Carrying a lower bound's operators from one molecule to another: one C–H σ bond and one C–N σ bond of diaziridine with its C–H5 bond stretched to 2.40 Å

Diaziridine (CH₄N₂, SMILES C1NN1, with its heavy atoms numbered from the left), with its C–H5 bond stretched from 1.09 to 2.40 Å. Bond lengths in Å: C–N3 1.43. We keep 4 electrons in 5 localized RHF/def2-SVP orbitals, and freeze the other 20. Filled in the mean field: 1 = σ(C–N3), 2 = σ(C–H5). Empty: 3 = σ*(C–H5), 4 = σ*(C–N3), 5 = outer σ(C–H5). Outer orbitals lie beyond the valence shells.

Let a_p and b_p remove an up and a down electron from orbital p, and E_pq = a_p†a_q + b_p†b_q. Then H = Σ h_pq E_pq + ½ Σ (pq|rs) (E_pq E_rs − δ_qr E_ps) is defined by these rounded integrals, with h_pq = h_qp and (pq|rs) = (qp|rs) = (rs|pq). Any others are set to zero. That can drop small repulsion integrals, apart from their mean field, which we add to h. With that and the rounding, this H is only a model of the active space. Energies are in millihartree.
h11 = −2139, h22 = −1367, h33 = −1315, h44 = −1208, h55 = −579, h12 = −39, h13 = −31, h14 = −62, h15 = 97, h23 = −215, h24 = −39, h25 = 113, h34 = −42, h35 = 113, h45 = 7
(11|11) = 731, (11|22) = 290, (11|33) = 360, (11|44) = 655, (11|55) = 321, (22|22) = 419, (22|33) = 422, (22|44) = 304, (22|55) = 375, (33|33) = 465, (33|44) = 381, (33|55) = 389, (44|44) = 647, (44|55) = 320, (55|55) = 376
(13|13) = 13, (14|14) = 166, (15|15) = 23, (23|23) = 162, (24|24) = 12, (25|25) = 50, (34|34) = 22, (35|35) = 81, (45|45) = 19
(11|14) = −42, (11|15) = −67, (11|23) = 120, (11|24) = 26, (11|25) = −32, (11|34) = 16, (11|35) = −64, (11|45) = −28, (22|12) = 10, (22|13) = 15, (22|14) = 52, (22|15) = −15, (22|23) = −15, (22|25) = −48, (22|35) = 42, (33|12) = 11, (33|13) = 14, (33|14) = 68, (33|15) = −26, (33|23) = 27, (33|25) = −72, (33|35) = 17, (33|45) = −16, (44|14) = −16, (44|15) = −60, (44|23) = 133, (44|24) = 18, (44|25) = −38, (44|35) = −71, (44|45) = −27, (55|12) = 11, (55|13) = 14, (55|14) = 44, (55|15) = −19, (55|23) = −26, (55|25) = −54, (55|34) = 12, (55|35) = 44, (55|45) = −14
(12|13) = 10, (12|14) = 13, (12|34) = 11, (13|14) = 14, (13|34) = 13, (13|45) = −10, (14|15) = −12, (14|23) = 40, (14|25) = −17, (14|35) = −26, (14|45) = −23, (15|23) = −18, (15|34) = −10, (15|35) = 14, (15|45) = 16, (23|25) = 22, (23|35) = −97, (23|45) = −12, (24|34) = 15, (25|35) = −24, (34|45) = −12, (35|45) = 10

E₀ is the lowest energy of this finite-basis H for 4 electrons with total spin 0. ⟨H⟩ is linear in the moments γ_pq = ⟨E_pq⟩ and Γ(pq|rs) = ⟨E_pq E_rs⟩ − δ_qr γ_ps, the spin-free one- and two-electron reduced density matrices (RDMs). As H is real, we can take the state to be real, with γ_pq = γ_qp and Γ(pq|rs) = Γ(rs|pq) = Γ(qp|sr). Minimizing ⟨H⟩ over all values of the moments that meet a chosen set of necessary conditions is a semidefinite program, and gives a lower bound (the variational 2-RDM method, or bootstrap).

Our operators are the excitations E_pq, the triplet excitations M_pq = √6 b_p†a_q, the singlet pairs S_pq = b_q a_p + b_p a_q, the triplet pairs T_pq = √6 a_q a_p, the hole pairs S† and T†, and c_p = √2 a_p and c†. The square roots only clear fractions. Averaging a state over all directions of its spin leaves γ and Γ unchanged, so we always do so, for trial states too. Then γ and Γ determine the averages of our operators' products. Normal ordering gives
⟨E_pq†E_rs⟩ = δ_pr γ_qs + Γ(qp|rs)
⟨M_pq†M_rs⟩ = 3δ_pr γ_qs − Γ(qp|rs) − 2Γ(qs|rp)
⟨S_pq†S_rs⟩ = Γ(pr|qs) + Γ(ps|qr)
⟨T_pq†T_rs⟩ = Γ(pr|qs) − Γ(ps|qr)
For holes, add 2δ_pq w_rs + 2δ_rs w_pq − δ_ps w_rq − δ_rq w_ps to each Γ(pq|rs), where w = δ − γ.

The N-representability conditions that we impose are:
- Sum rules, two for the number of electrons and one for the total spin: Σ γ_pp = 4, Σ_r Γ(pq|rr) = 3γ_pq and Σ_r Γ(pr|rq) = 0.
- Box bounds: 0 ≤ γ_pp ≤ 2, 0 ≤ Γ(pp|qq) ≤ 4, and any other γ is within ±1 and Γ within ±2.
- ⟨A†A⟩ ≥ 0 for each single operator A above.
- The square O†O has ⟨O†O⟩ ≥ 0 for every real combination O of the operators in a chosen basis, so that their moment matrix ⟨A†B⟩ is positive semidefinite. It has a block for each type of operator, and the constant 1 counts as type E. Complete blocks give the P (S, T), Q (S†, T†) and G (E, M) conditions.

This H is small enough to diagonalize, so we do that first. To make a trial state, we take the main kets of the exact lowest state, and optimize and round their amplitudes. This trial state, which we don't normalize, gives an upper bound. In its kets, pq creates the singlet pair a_p†b_q† + a_q†b_p†, and pp creates a_p†b_p†.
ψ = 100|11 22⟩ − 36|11 33⟩ − 9|22 44⟩ + 4|11 23⟩ − 4|11 25⟩ + 3|33 44⟩ − 2|11 35⟩ − 2|14 23⟩ − |11 34⟩ − |11 55⟩ + |14 25⟩ + |15 23⟩ − |22 34⟩ − |22 55⟩
Its energy is U ≈ −4781.368, and its correlation energy, counted from its first ket, is 79. The orbitals hold 1.98, 1.76, 0.23, 0.02 and 0.00 electrons, each rounded separately. By the gap we mean U minus the lower bound, and by a gain or loss a rise or fall of the lower bound. We also solve with complete blocks beforehand, and use that bound and E₀ to judge our progress and decide when to stop.

We start from 25 operators, and add 12 by a quick search that, after each solve, takes the candidate with the highest estimated gain per operator. That gives this basis:
Complete blocks: S, T
Block E: E14, E15, E23, E32, E41
Block M: M11, M12, M13, M14, M15, M21, M41
The bound is then −4807.65.

At each step we look for single operators or small groups that would rule out the current minimizer, and shortlist them, mainly by cheap estimates that use ψ. We try each candidate by solving again, and keep the one that raises the bound most per operator. Those that we show or work through are picked afterwards: the winner, and a sample that favours large gains and violations. Choices are made before rounding, and ties or very near ties are broken arbitrarily. Gains, losses and computed bounds follow from the rounded gaps, so a very small gain or loss shows as zero. Moments, matrix entries, weights and other diagnostics are each rounded from unrounded values, so they can disagree in the last digits, or show as zero when small. Numbers are computed in floating point unless they are called proved. Proved bounds are rounded outwards, and the windows between them come from the printed numbers, as do percentages. By the minimizer we mean the optimal moments, taken near their analytic centre if they aren't unique.

The dual solution is a certificate: it writes ⟨H⟩ as the bound plus nonnegative terms, such as weighted squares. A term's slack is its value in ψ, so the slacks add up to the gap and show where the bound, or ψ, falls short. In a tight certificate, an operator's square can therefore have a large weight only if the operator nearly annihilates ψ. A certificate's split into squares isn't unique, so squares that we quote in different places can come from different splits. If a square averages to −v at the minimizer, forcing it up to zero should raise the bound by about kv²/2, where k is its stiffness. A new operator often gains more than that, since it allows other squares too. One extra solve gives the stiffness of every square: 1/k = gᵀ(∇²Φ)⁻¹g, where g is the gradient of that average with respect to the independent moments, and Φ = −μ Σ log det is the interior-point solver's barrier, summed over the blocks and scalar inequalities, at the central path's point with μ = gap/200.

Step 1. The gap is 26.28. We try 45 candidates, and show 6.
Slack in each block or other part of the certificate, leaving out any that rounds to zero: E 3.6, M 6.2, S 11.1, T 5.4.
The off-diagonal moments that lower the minimizer's energy most, relative to ψ, are Γ(14|14) = −0.30 (−0.18 in ψ; coefficient 166 in ⟨H⟩, counting every term with this moment), Γ(23|44) = −0.07 (0.00 in ψ; coefficient 266 in ⟨H⟩) and Γ(14|23) = −0.26 (−0.07 in ψ; coefficient 80 in ⟨H⟩).
add | lowest eigenvector of the enlarged matrix | eigenvalue −v | eigenvector's square in ψ | k | kv²/2 | gain
E11, E22, E33 | 0.6 E14 − 0.4 E11 + 0.4 E22 + 0.4 E33 + … | −0.075 | 0.016 | 690 | 1.9 | 7.62
E44 | 0.8 E23 + 0.5 E44 + 0.3 E32 + 0.1 E14 + … | −0.046 | 0.025 | 2100 | 2.2 | 3.02
M33 | 0.6 M14 − 0.5 M33 + 0.5 M13 − 0.3 M12 + … | −0.047 | 0.024 | 43 | 0.05 | 0.10
M34 | 0.7 M34 − 0.4 M13 + 0.4 M21 − 0.3 M12 + … | −0.050 | 0.12 | 84 | 0.11 | 0.34
M43 | 0.7 M12 − 0.6 M13 + 0.4 M43 − 0.2 M14 + … | −0.14 | 0.10 | 85 | 0.83 | 1.17
S22†, S23†, S33† | 0.8 S22† − 0.6 S23† + 0.2 S33† | −0.21 | 0.009 | 120 | 2.6 | 7.61
We keep E44, which counts the electrons in σ*(C–N3). The new certificate has E44 in the square of E23 + 0.63 E14 − 0.45 E15 + 0.44 E32 + 0.42 E44 + …, with weight 71, and its cross terms with E44 supply 86 of the coefficient 266 of Γ(23|44) in ⟨H⟩.

In tables, O combines the new operators, and perhaps some already in the basis, so that its square has a negative average at the minimizer.

Steps 2 to 8, showing only what we keep:
step | gap | add | O | ⟨O†O⟩ | in ψ | gain
2 | 23.26 | E11, E22, E33 | E11 − E22 − 0.9 E33 + 0.8 E44 | −0.17 | 0.012 | 8.09
3 | 15.17 | E52 | E14 + 0.1 E41 − 0.1 E52 | −0.016 | 0.015 | 3.48
4 | 11.69 | E13 | E13 + 0.8 E14 + 0.1 E41 | −0.049 | 0.0053 | 1.89
5 | 9.80 | E53 | E14 − 0.2 E53 + 0.1 E41 + 0.05 E32 | −0.0044 | 0.010 | 1.03
6 | 8.77 | E34 | E13 + 0.8 E34 | −0.029 | 0.013 | 0.91
7 | 7.86 | E21 | E13 + 0.9 E34 + 0.5 E21 | −0.054 | 0.060 | 0.62
8 | 7.24 | E31 | E13 + 0.5 E14 + 0.1 E31 + 0.1 E41 | −0.012 | 0.023 | 0.96

With 10 operators added, the gap is 6.28. We stop here, and accept this gap against the 2.018 that complete blocks would leave. We try removing each operator in turn, but drop none.

The sum-of-squares certificate for the conditions that we chose, rounded to rational numbers and verified in exact arithmetic, proves E₀ ≥ −4787.65. These are some of its main squares:
weight | operator | slack
422 | E14 − 0.16 E15 + 0.11 E33 + 0.1 E41 + … | 0.7
141 | E23 − 0.47 E22 + 0.44 E44 + 0.43 E11 + … | 0.5
106 | M14 − 0.11 M12 − 0.1 M41 + 0.09 M13 + … | 0.3
29 | E22 − E11 + 0.97 E33 − 0.7 E44 + … | 0.3
To see why E14 and E41 go together, note that E14|22 44⟩ = E41|11 22⟩. These kets have amplitudes −9 and 100 in ψ, so they cancel in E14 + 0.09 E41. Its square averages to 0.0038 in ψ, against 0.019 for E14 alone.
The sum E11 + E44 counts the electrons in σ(C–N3) and σ*(C–N3) together, and that number fluctuates much less than its parts: its variance is 0.0010 in ψ, against 0.033 for E44 alone.
Note that M14|22 44⟩ = −M41|11 22⟩. These kets have amplitudes −9 and 100 in ψ, so they cancel in M14 − 0.09 M41. Its square averages to 0.00087 in ψ, against 0.048 for M14 alone.

With the trial state, we have proved −4787.65 ≤ E₀ ≤ −4781.36, a window of 6.29, or 8.0% of ψ's correlation energy. Our earlier diagonalization gave E₀ ≈ −4782.27, so the lower bound is off by 5.38 and the upper by 0.91.

The next molecule: The cation CH₃O₃⁺ (SMILES O[CH+]OO, with its heavy atoms numbered from the left). Bond lengths in Å: O3–O4 1.40; O4–H7 0.98. We keep 4 electrons in 5 localized RHF/6-31G* orbitals, and freeze the other 28. Filled in the mean field: 1 = σ(O3–O4), 2 = σ(O4–H7). Empty: 3 = σ*(O4–H7), 4 = σ*(O3–O4), 5 = outer σ(O4–H7). Outer orbitals lie beyond the valence shells. We choose molecules whose active orbitals, when localized, have the same pattern of σ and π bonds, if any. We number each one's orbitals to match the last as well as we can, by their integrals and mean-field density, and carry each operator over by those numbers. H now has these integrals:
h11 = −2981, h22 = −3163, h33 = −1793, h44 = −2221, h55 = −772, h12 = −226, h13 = −22, h14 = 242, h15 = 35, h23 = −310, h24 = 99, h25 = 161, h34 = 47, h35 = 163, h45 = −83
(11|11) = 777, (11|22) = 507, (11|33) = 415, (11|44) = 716, (11|55) = 417, (22|22) = 884, (22|33) = 706, (22|44) = 565, (22|55) = 545, (33|33) = 672, (33|44) = 459, (33|55) = 477, (44|44) = 731, (44|55) = 441, (55|55) = 427
(12|12) = 27, (13|13) = 12, (14|14) = 220, (15|15) = 12, (23|23) = 172, (24|24) = 38, (25|25) = 67, (34|34) = 19, (35|35) = 84, (45|45) = 14
(11|12) = 41, (11|14) = 42, (11|15) = −15, (11|23) = 105, (11|24) = −44, (11|25) = −35, (11|35) = −88, (11|45) = 16, (22|12) = 14, (22|13) = 18, (22|14) = −157, (22|15) = −10, (22|23) = 111, (22|24) = −12, (22|25) = −91, (22|35) = −192, (22|45) = 36, (33|13) = 18, (33|14) = −115, (33|25) = −52, (33|35) = −123, (33|45) = 23, (44|12) = 28, (44|14) = −19, (44|15) = −25, (44|23) = 136, (44|24) = −28, (44|25) = −63, (44|35) = −115, (44|45) = 25, (55|12) = 17, (55|14) = −83, (55|23) = 71, (55|24) = −15, (55|25) = −53, (55|35) = −88, (55|45) = 22
(12|13) = 12, (12|23) = 14, (12|24) = −30, (12|34) = −16, (13|23) = −11, (13|24) = −15, (13|34) = −13, (14|23) = −65, (14|25) = 46, (14|35) = 55, (14|45) = −32, (15|23) = −11, (15|25) = 10, (23|25) = −83, (23|35) = −67, (23|45) = 17, (24|34) = 22, (24|45) = −10, (25|35) = 48, (25|45) = −14, (35|45) = −15

As before, we first diagonalize H, solve with complete blocks, and make a trial state:
ψ = 500|11 22⟩ − 64|22 44⟩ − 37|11 33⟩ + 12|14 23⟩ + 11|11 35⟩ − 8|11 44⟩ − 7|11 55⟩ − 6|12 44⟩ + 6|13 24⟩ − 5|12 33⟩ − 5|14 25⟩ + 5|33 44⟩ − 4|14 22⟩ − 3|11 23⟩ − 2|22 33⟩ + 2|23 44⟩ − 2|35 44⟩ + |15 23⟩
Its energy is U ≈ −8706.220, and its correlation energy, counted from its first ket, is 53. The orbitals hold 1.97, 1.98, 0.01, 0.04 and 0.00 electrons.

With the same 47 operators, the bound is −8727.33 and the gap is 21.11. This is what removing some of them would lose, for the last H and for this one:
operator | loss before | loss now
E13 | 2.16 | 1.10
E22 | 13.73 | 12.6
E44 | 5.49 | 3.90
M13 | 0.12 | 0.40
M14 | 4.64 | 4.88
S15 | 169.3 | 277.2
S24 | 176.0 | 333
T14 | 48.6 | 9.5
T23 | 48.7 | 8.18
T24 | 104.1 | 213.7

Step 1. The gap is 21.11. We try 34 candidates, and show 5.
Terms with most slack, taking at most one from each block: the square of S14 + 0.83 S35 − 0.65 S33 − 0.65 S44 + … with weight 84 has 7; the square of E14 − 0.56 E23 + 0.37 E11 − 0.36 E22 + … with weight 301 has 2.7.
(a) The minimizer has Γ(12|42) = 0.13 (0.00 in ψ; coefficient −60 in ⟨H⟩), γ22 = 1.97, γ44 = 0.05, Γ(11|22) = 3.88, Γ(12|21) = −1.93, Γ(22|44) = 0.07 and Γ(24|42) = −0.04. For O = M12 + M24,
⟨O†O⟩ = [3γ22 − 2Γ(11|22) − Γ(12|21)] + [3γ44 − 2Γ(22|44) − Γ(24|42)] − 6Γ(12|42) = 0.08 + 0.05 − 0.78 = −0.65, against 0.11 in ψ.
Adding M24 would give the enlarged matrix the lowest eigenvalue −0.33, whose eigenvector's square has stiffness 91, which suggests a gain of 5.0. It gains 4.00.
(b) The minimizer has Γ(14|25) = −0.13 (−0.04 in ψ; coefficient 92 in ⟨H⟩). For A = E25, B = E14, C = E41 and D = E52,
⟨A†A⟩ = γ55 + Γ(25|52) = 0.005
⟨A†B⟩ = Γ(14|52) = −0.002, ⟨B†B⟩ = γ44 + Γ(14|41) = 0.057
⟨A†C⟩ = Γ(14|25) = −0.129, ⟨B†C⟩ = Γ(14|14) = −0.273, ⟨C†C⟩ = γ11 + Γ(14|41) = 1.96
⟨A†D⟩ = Γ(25|25) = −0.06, ⟨B†D⟩ = Γ(14|25) = −0.13, ⟨C†D⟩ = Γ(14|52) = 0.00, ⟨D†D⟩ = γ22 + Γ(25|52) = 1.98
So O = A + 0.7B + 0.2C + 0.1D has ⟨O†O⟩ = −0.030, against 0.031 in ψ.
Adding E25 would give eigenvalue −0.033 and stiffness 5800, so we expect 3.2. It gains 7.26.
Gains from other candidates: M42 → 0.63; S11† and S44† → 0.11; S14† and S22† → 4.14.
We keep E25, which moves an electron from outer σ(O4–H7) to σ(O4–H7). Since E25 takes an electron from the nearly empty outer σ(O4–H7), it nearly annihilates ψ, and its square averages to only 0.0021 there. The new certificate has E25 in the square of E25 − 0.53 E23 + 0.23 E15 + 0.07 E41 + …, with weight 438, and its cross terms with E25 supply 59 of the coefficient 92 of Γ(14|25) in ⟨H⟩.

Step 2. The gap is 13.85. We try 33 candidates, and show 10.
Terms with most slack: the square of S14 − 0.57 S44 − 0.41 S33 − 0.4 S13 + … with weight 119 has 6.0; the square of T14 − 0.55 T24 − 0.49 T15 + 0.48 T13 + … with weight 76 has 1.3.
(a) The minimizer has Γ(12|42) = 0.12 (0.00 in ψ; coefficient −60 in ⟨H⟩), γ22 = 1.97, γ44 = 0.05, Γ(11|22) = 3.89, Γ(12|21) = −1.93, Γ(22|44) = 0.06 and Γ(24|42) = −0.04. For O = M12 + M24,
⟨O†O⟩ = [3γ22 − 2Γ(11|22) − Γ(12|21)] + [3γ44 − 2Γ(22|44) − Γ(24|42)] − 6Γ(12|42) = 0.06 + 0.07 − 0.72 = −0.59, against 0.11 in ψ.
Adding M24 would give eigenvalue −0.28 and stiffness 120, so we expect 4.7. It gains 3.91.
(b) The minimizer has γ11 = 1.96, Γ(11|44) = 0.01, Γ(14|41) = 0.00 and Γ(22|22) = 1.96. For O = S14† − S22†,
⟨O†O⟩ = [2 − γ11 − γ44 + Γ(11|44) + Γ(14|41)] + [4 − 4γ22 + 2Γ(22|22)] − 4Γ(12|42) = 0.00 + 0.04 − 0.48 = −0.44, against 0.032 in ψ.
Adding S14† and S22† would give eigenvalue −0.21 and stiffness 260, so we expect 5.7. They gain 3.86.
(c) The minimizer has Γ(11|44) = 0.015 (0.004 in ψ) and Γ(14|14) = −0.271 (−0.251 in ψ; coefficient 220 in ⟨H⟩). For A = M14, B = M41 and C = M32,
⟨A†A⟩ = 3γ44 − 2Γ(11|44) − Γ(14|41) = 0.1159
⟨A†B⟩ = −3Γ(14|14) = 0.814, ⟨B†B⟩ = 3γ11 − 2Γ(11|44) − Γ(14|41) = 5.84
⟨A†C⟩ = −2Γ(13|24) − Γ(14|23) = −0.206, ⟨B†C⟩ = −2Γ(12|34) − Γ(14|32) = −0.02, ⟨C†C⟩ = 3γ22 − 2Γ(22|33) − Γ(23|32) = 5.91
So O = A − 0.14B + 0.03C has ⟨O†O⟩ = −0.0044, against 0.0039 in ψ.
Adding M32 would give eigenvalue −0.0074 and stiffness 11000, so we expect 0.30. It gains 0.48.
Gains from other candidates: E12 and E24 → 5.16; E12, E24 and E42 → 6.08; E24 → 0.78; M23 → 0.23; M25 → 0.09; M44 → 2.31; S11† and S44† → 0.36.
We keep M24, which moves an electron from σ*(O3–O4) to σ(O4–H7) and flips its spin. Since M24 puts an electron into the nearly full σ(O4–H7), it nearly annihilates ψ, and its square averages to only 0.0072 there. The new certificate has M24 in the square of M14 + 0.63 M12 + 0.61 M24 − 0.34 M11 + …, with weight 22, and its cross terms with M24 supply −51 of the coefficient −60 of Γ(12|42) in ⟨H⟩.

Step 3. The gap is 9.94. We try 32 candidates, and show 9.
Slack by part: single operators 0.7, E 1.7, M 1.6, S 4.6, T 1.3.
Off the diagonal, the energy is lowered most by γ14 = −0.027 (−0.014 in ψ; coefficient 484 in ⟨H⟩), Γ(23|23) = −0.178 (−0.147 in ψ; coefficient 172 in ⟨H⟩), Γ(14|14) = −0.269 (−0.251 in ψ; coefficient 220 in ⟨H⟩) and Γ(11|23) = −0.037 (−0.022 in ψ; coefficient 210 in ⟨H⟩).
add | eigenvector | −v | in ψ | k | kv²/2 | gain
E24 | 0.7 E24 + 0.6 E14 − 0.2 E21 − 0.2 E13 + … | −0.015 | 0.0031 | 6700 | 0.75 | 0.86
M22 | 0.6 M22 + 0.5 M11 + 0.3 M21 + 0.3 M12 + … | −0.022 | 0.014 | 2100 | 0.51 | 1.23
M23 | 0.7 M23 − 0.7 M12 − 0.3 M24 − 0.1 M14 + … | −0.086 | 0.062 | 90 | 0.33 | 0.59
M25 | 0.7 M25 − 0.5 M14 − 0.4 M12 − 0.3 M24 + … | −0.013 | 0.016 | 170 | 0.01 | 0.13
M34 | 0.8 M21 + 0.5 M11 − 0.2 M14 − 0.2 M34 + … | −0.0029 | 0.022 | 8800 | 0.04 | 0.07
M42 | 0.8 M24 + 0.6 M12 − 0.1 M14 − 0.06 M42 + … | −0.014 | 0.042 | 1400 | 0.14 | 0.15
M43 | 0.5 M12 + 0.5 M24 − 0.4 M14 − 0.4 M43 + … | −0.0049 | 0.027 | 3400 | 0.04 | 0.10
S13†, S22† | 0.7 S13† + 0.7 S22† | −0.058 | 0.030 | 190 | 0.32 | 0.34
S14†, S22† | 0.8 S14† − 0.6 S22† | −0.020 | 0.013 | 3400 | 0.68 | 0.36
We keep M22, which flips the spin in σ(O4–H7).

Step 4. The gap is 8.71. We try 31 candidates.
Terms with most slack: the square of S13 + 0.94 S44 + 0.84 S33 + 0.44 S55 + … with weight 60 has 2.0; the square of E14 + 0.78 E25 − 0.68 E23 + 0.56 E11 + … with weight 172 has 1.0; the square of T23 + 0.89 T15 − 0.85 T14 − 0.69 T13 + … with weight 32 has 0.8.
As a check, we then solve for each operator not yet in block E, with these gains: the constant → 0.02; E12 → 0.63; E24 → 0.15; E35 → 0.20; E42 → 0.10; E43 → 0.28; E45 → 0.05; E51 → 0.07; E54 → 0.10; E55 → 0.02.
And for each not yet in block M: M23 → 0.33; M25 → 0.14; M31 → 0.09; M32 → 0.24; M33 → 0.18; M34 → 0.03; M35 → 0.00; M42 → 0.05; M43 → 0.02; M44 → 0.47; M45 → 0.19; M51 → 0.00; M52 → 0.01; M53 → 0.01; M54 → 0.01; M55 → 0.02.
The best of these is also the best of our candidates. We keep E12, which moves an electron from σ(O4–H7) to σ(O3–O4).

Steps 5 to 9, showing only what we keep:
step | gap | add | O | ⟨O†O⟩ | in ψ | gain
5 | 8.08 | M44 | M44 + 0.4 M11 | −0.0042 | 0.0040 | 0.67
6 | 7.41 | M23, M32 | M23 − 0.8 M14 + 0.15 M41 − 0.1 M32 | −0.051 | 0.013 | 1.08
7 | 6.33 | M52 | M23 + 0.2 M14 − 0.07 M32 + 0.03 M52 | −0.0043 | 0.0022 | 0.52
8 | 5.81 | E43 | E43 − 0.5 E12 − 0.4 E34 | −0.0079 | 0.012 | 0.43
9 | 5.38 | E24 | E14 + 0.9 E24 − 0.2 E12 + 0.12 E41 − 0.04 E32 | −0.0045 | 0.0031 | 0.54

With 10 operators added, the gap is 4.84. We stop here, and accept this gap against the 1.651 that complete blocks would leave. We try removing each operator in turn, and drop E13 and T12, which add little. The gap is then 5.00.

The sum-of-squares certificate for the conditions that we chose, rounded to rational numbers and verified in exact arithmetic, proves E₀ ≥ −8711.22. These are some of its main squares:
weight | operator | slack
416 | E25 − 0.83 E23 + 0.23 E15 + 0.16 E14 + … | 0.4
344 | E14 + 0.26 E11 − 0.25 E22 + 0.2 E44 + … | 0.4
156 | M23 − 0.15 M44 − 0.11 M11 − 0.09 M14 + … | 0.2
67 | E11 − E22 − 0.88 E33 + 0.84 E44 + … | 0.5
The sum E11 + E44 counts the electrons in σ(O3–O4) and σ*(O3–O4) together, and that number fluctuates much less than its parts: its variance is 0.0016 in ψ, against 0.066 for E11 alone.

With the trial state, we have proved −8711.22 ≤ E₀ ≤ −8706.21, a window of 5.01, or 9.5% of ψ's correlation energy. Our earlier diagonalization gave E₀ ≈ −8706.47, so the lower bound is off by 4.75 and the upper by 0.26.

The next molecule: The molecule C₃H₆O₂ (SMILES COCC=O, with its heavy atoms numbered from the left), with its O2–C3 bond stretched from 1.40 to 1.65 Å. Bond lengths in Å: C3–C4 1.51. We keep 4 electrons in 5 localized RHF/6-31G* orbitals, and freeze the other 36. Filled in the mean field: 1 = σ(O2–C3), 2 = σ(C3–C4). Empty: 3 = σ*(C3–C4), 4 = σ*(O2–C3), 5 = outer σ(O2–C3–C4). Outer orbitals lie beyond the valence shells. H now has these integrals:
h11 = −2143, h22 = −2246, h33 = −1223, h44 = −1542, h55 = −528, h12 = −90, h13 = −41, h14 = 84, h15 = 17, h23 = −133, h24 = 57, h25 = 174, h34 = 45, h35 = −15, h45 = 41
(11|11) = 707, (11|22) = 357, (11|33) = 356, (11|44) = 616, (11|55) = 410, (22|22) = 730, (22|33) = 644, (22|44) = 425, (22|55) = 477, (33|33) = 623, (33|44) = 425, (33|55) = 440, (44|44) = 620, (44|55) = 434, (55|55) = 412
(12|12) = 10, (13|13) = 11, (14|14) = 180, (15|15) = 29, (23|23) = 151, (24|24) = 21, (25|25) = 70, (34|34) = 25, (35|35) = 34, (45|45) = 43
(11|12) = 18, (11|14) = 91, (11|15) = −17, (11|23) = 70, (11|24) = −29, (11|25) = −17, (11|34) = −23, (11|45) = −101, (22|13) = 26, (22|14) = −94, (22|25) = −140, (22|35) = −48, (33|13) = 21, (33|14) = −95, (33|23) = −10, (33|25) = −106, (33|35) = −42, (44|12) = 15, (44|14) = 9, (44|15) = −17, (44|23) = 98, (44|24) = −18, (44|25) = −37, (44|34) = −10, (44|35) = −8, (44|45) = −68, (55|14) = −33, (55|23) = 53, (55|25) = −63, (55|35) = −20, (55|45) = −12
(12|13) = 8, (12|23) = 12, (12|24) = −14, (12|34) = −13, (13|14) = −12, (13|15) = 8, (13|24) = −11, (13|25) = −9, (13|34) = −14, (14|15) = −43, (14|23) = −37, (14|25) = 22, (14|34) = −10, (14|35) = 14, (14|45) = −47, (23|25) = −16, (23|35) = −29, (24|34) = 21, (24|45) = 12, (25|35) = 29, (34|45) = 13

As before, we first diagonalize H, solve with complete blocks, and make a trial state:
ψ = 500|11 22⟩ − 65|22 44⟩ − 38|11 33⟩ − 10|11 55⟩ + 9|22 45⟩ − 7|14 22⟩ − 5|12 34⟩ + 5|33 44⟩ − 4|11 44⟩ + 4|14 23⟩ − 4|14 25⟩ + 4|22 34⟩ − 4|22 55⟩ − 3|12 44⟩ + 2|11 35⟩ + 2|13 25⟩ − 2|15 22⟩ − |22 35⟩ + |44 55⟩
Its energy is U ≈ −5974.174, and its correlation energy, counted from its first ket, is 41. The orbitals hold 1.96, 1.99, 0.01, 0.04 and 0.00 electrons.

With the same 55 operators, the bound is −5979.08 and the gap is 4.91. This is what removing some of them would lose, for the last H and for this one:
operator | loss before | loss now
E22 | 6.10 | 8.11
E25 | 9.52 | 4.49
E32 | 17.37 | 7.44
E41 | 36.6 | 17.59
E53 | 0.39 | 0.08
M12 | 0.22 | 0.06
T15 | 10.50 | 1.21
T34 | 77.4 | 0.78
T35 | 0.49 | 0.33
T45 | 0.48 | 0.24

Step 1. The gap is 4.91. We try 26 candidates, and show 10.
Terms with most slack: the square of S55 − 0.5 S45 + 0.47 S44 + 0.43 S35 + … with weight 162 has 0.9; the square of E14 + 0.96 E11 − 0.95 E22 − 0.86 E33 + … with weight 54 has 0.8; the square of M44 − 0.8 M23 − 0.59 M22 + 0.3 M15 + … with weight 24 has 0.31.
(a) The minimizer has Γ(13|22) = 0.04 (0.00 in ψ; coefficient 52 in ⟨H⟩) and Γ(15|22) = −0.05 (−0.02 in ψ; coefficient 0 in ⟨H⟩). For A = T23, B = T25 and C = T12,
⟨A†A⟩ = Γ(22|33) − Γ(23|32) = 0.0005
⟨A†B⟩ = Γ(22|35) − Γ(23|52) = 0.0010, ⟨B†B⟩ = Γ(22|55) − Γ(25|52) = 0.0025
⟨A†C⟩ = Γ(12|23) − Γ(13|22) = −0.065, ⟨B†C⟩ = Γ(12|25) − Γ(15|22) = 0.078, ⟨C†C⟩ = Γ(11|22) − Γ(12|21) = 5.85
So O = A − 0.7B + 0.02C has ⟨O†O⟩ = −0.0021, against 0.0026 in ψ.
Adding T12 would give eigenvalue −0.0034 and stiffness 21000, so we expect 0.12. It gains 0.24.
(b) The minimizer has Γ(14|15) = 0.055 (0.035 in ψ; coefficient −86 in ⟨H⟩). For A = E15, B = E14, C = E41 and D = E51,
⟨A†A⟩ = γ55 + Γ(15|51) = 0.00278
⟨A†B⟩ = γ45 + Γ(14|51) = −0.00668, ⟨B†B⟩ = γ44 + Γ(14|41) = 0.03758
⟨A†C⟩ = Γ(14|15) = 0.0550, ⟨B†C⟩ = Γ(14|14) = −0.2571, ⟨C†C⟩ = γ11 + Γ(14|41) = 1.963
⟨A†D⟩ = Γ(15|15) = −0.0356, ⟨B†D⟩ = Γ(14|15) = 0.0550, ⟨C†D⟩ = Γ(14|51) = 0.000, ⟨D†D⟩ = γ11 + Γ(15|51) = 1.96
So O = A − 0.57B − 0.1C + 0.03D has ⟨O†O⟩ = −0.00033, against 0.0015 in ψ.
Adding E51 would give eigenvalue −0.0027 and stiffness 140000, so we expect 0.51. It gains 0.65.
Gains from other candidates: M34 → 0.06; M43 → 0.08; M45 → 0.07; M51 → 0.53; M53 → 0.02; M54 → 0.27; S11†, S22† and S44† → 0.35; S11†, S44† and S45† → 0.45.
We keep E51, which moves an electron from σ(O2–C3) to outer σ(O2–C3–C4).

With 1 operator added, the gap is 4.26. We stop here, and accept this gap against the 1.612 that complete blocks would leave. We try removing each operator in turn, and drop E53, M11, M12, M24 and M52, which add little. The gap is then 4.46.

The sum-of-squares certificate for the conditions that we chose, rounded to rational numbers and verified in exact arithmetic, proves E₀ ≥ −5978.64. These are some of its main squares:
weight | operator | slack
332 | E23 + 0.17 E44 − 0.15 E22 + 0.15 E11 + … | 0.14
282 | E14 + 0.32 E11 − 0.3 E22 − 0.29 E15 + … | 0.30
137 | M23 − 0.11 M15 − 0.08 M32 − 0.08 M21 + … | 0.11
32 | M14 − 0.2 M13 − 0.15 M15 − 0.14 M41 + … | 0.10
The sum E11 + E44 counts the electrons in σ(O2–C3) and σ*(O2–C3) together, and that number fluctuates much less than its parts: its variance is 0.0014 in ψ, against 0.068 for E44 alone.

With the trial state, we have proved −5978.64 ≤ E₀ ≤ −5974.17, a window of 4.47, or 11% of ψ's correlation energy. Our earlier diagonalization gave E₀ ≈ −5974.40, so the lower bound is off by 4.24 and the upper by 0.23.

Here is a summary, with the gap that each H has if we give it the final basis, or complete blocks:
molecule | gap at first | added | dropped | kept | gap then | with the final basis | with complete blocks
1 | 26.28 | 10 | 0 | 47 | 6.28 | 8.43 | 2.018
2 | 21.11 | 10 | 2 | 55 | 5.00 | 6.24 | 1.651
3 | 4.91 | 1 | 5 | 51 | 4.46 | 4.46 | 1.612